Is there a gap in a chain of 3 species with biased exchange?

Each site of an infinite chain has the states |0⟩, |1⟩, |2⟩, and H = Σhᵢ, where hᵢ acts on 2 consecutive sites as P₁ + P₂ + P₃ + (1/4)P₄, with orthogonal projectors on
P₁: |01⟩ − 4|10⟩
P₂: 2|02⟩ − 3|20⟩
P₃: |12⟩ − 2|21⟩
P₄: |11⟩
Bound Δ, the infimum of the positive spectrum over all finite defects and domain walls between zero-energy states.

All bounds are rounded outwards (lower ones down, upper ones up). The percentage after “at least” comes from the printed bounds, and is rounded down.

The moves conserve the counts N(1) and N(2). Up to period 3, the repeating patterns on which no term acts are 0 and 2.

Upper bounds. H maps a finite defect in such patterns only to other shapes and positions of it, and any positive level among these is at least Δ (z is the Bloch phase per step, tried at ±1). A search of hundreds of defects for low levels gave these examples:
- …000 1 000… only hops, in steps of 1. On it 17H = 17 − 4z − 4z⁻¹. At z = 1 this is 9/17.
- …222 1 222… only hops, in steps of 1. On it 5H = 5 − 2z − 2z⁻¹. At z = 1 this is 1/5.
- …000 2 000… only hops, in steps of 1. On it 13H = 13 − 6z − 6z⁻¹. At z = 1 this is 1/13.

On 3 sites, h₁+h₂ splits the strings on which it acts into connected classes:
001 010 100: [[1,−4,0], [−4,17,−4], [0,−4,16]]/17, eigenvalues 0, 13/17, 21/17
002 020 200 (and 1 more with this spectrum): [[4,−6,0], [−6,13,−6], [0,−6,9]]/13, eigenvalues 0, 7/13, 19/13
011 101 110: [[21,−16,0], [−16,68,−16], [0,−16,81]]/68, characteristic polynomial 4624x³ − 11560x² + 8125x − 1317, eigenvalues 0.231, 0.902, 1.37
012 021 102 120 201 210: [[286,−442,−260,0,0,0], [−442,1224,0,0,−510,0], [−260,0,1380,−510,0,0], [0,0,−510,986,0,−442], [0,−510,0,0,830,−260], [0,0,0,−442,−260,1924]]/1105, characteristic polynomial x(x − 2)(221x² − 442x + 168)², eigenvalues 0, 0.510 (×2), 1.49 (×2), 2
111: 1/2
112 121 211: [[9,−8,0], [−8,20,−8], [0,−8,21]]/20, characteristic polynomial 400x³ − 1000x² + 661x − 93, eigenvalues 0.192, 0.804, 1.50
122 212 221: [[1,−2,0], [−2,5,−2], [0,−2,4]]/5, eigenvalues 0, 3/5, 7/5

Lower bounds. Let εₘ be the least nonzero level of m consecutive terms with open ends. Terms more than 1 apart commute, so their products are ≥ 0, and ‖h‖ ≤ 1. Squaring the block and adding its translates, as Knabe did, then gives Δ ≥ (mεₘ − 1)/(m − 1), which no length below makes positive. Gosset and Mozgunov's weights j(m + 1 − j) on the terms give (28/27)(ε₆ − 3/28) at m = 6. A semidefinite program also finds a γ for which H² − γH splits into positive m-term pieces and positive distant products, so Δ ≥ γ.
m | largest matrix | εₘ ≥ | in the class of | Gosset–Mozgunov | unknowns in the program | γ | seconds
2 | 6 | 0.1923 | 112 | none | 4 | 0.0769230 | 0.02
3 | 12 | 0.1733 | 1122 | none | – | not run | 0.01
4 | 30 | 0.1613 | 01122 | none | – | not run | 0.02
5 | 90 | 0.1542 | 011222 | 0.0124 | – | not run | 0.06
6 | 210 | 0.1512 | 0112222 | 0.0456 | – | not run | 0.3

A short certificate, checked exactly, is M = {h₁,h₂} + ΣᵢΣ_P aᵢ(P) g(P) Pᵢ ≥ 0, where h = Σg(P) P:
projector | g | a₁, a₂ | g − Σa
P₁ | 1 | 2/3, 10/39 | 1/13
P₂ | 1 | 6/13, 6/13 | 1/13
P₃ | 1 | 1/3, 23/39 | 1/13
P₄ | 1/4 | 1/7, 11/364 | 1/13
The anticommutators have total weight 1 at distance 1, as in H², and farther terms commute and have products ≥ 0. So the translates of M add up to at most H² − (1/13)H, and Δ ≥ 1/13. On each class of connected states on which a term acts, M is
001 010 100: [[170,−836,624], [−836,4410,−4264], [624,−4264,7072]]/11271, eigenvalues 0, 0.119, 0.914
002 020 200 (and 1 more with this spectrum): [[24,−60,36], [−60,150,−90], [36,−90,54]]/169, eigenvalues 0 (×2), 228/169
011 101 110: eigenvalues 0.00204, 0.445, 1.13
012 021 102 120 201 210: eigenvalues 0, 0.0107, 0.0126, 1.49, 1.51, …
111: 35/208
112 121 211: eigenvalues 0.00941, 0.303, 1.47
122 212 221: [[65,−208,156], [−208,687,−542], [156,−542,460]]/975, characteristic polynomial x(24375x² − 30300x + 749), eigenvalues 0, 0.0252, 1.22

The certificate meets the last defect's level, so Δ = 1/13 exactly. The level ε₆ exceeds Δ by at least 96%.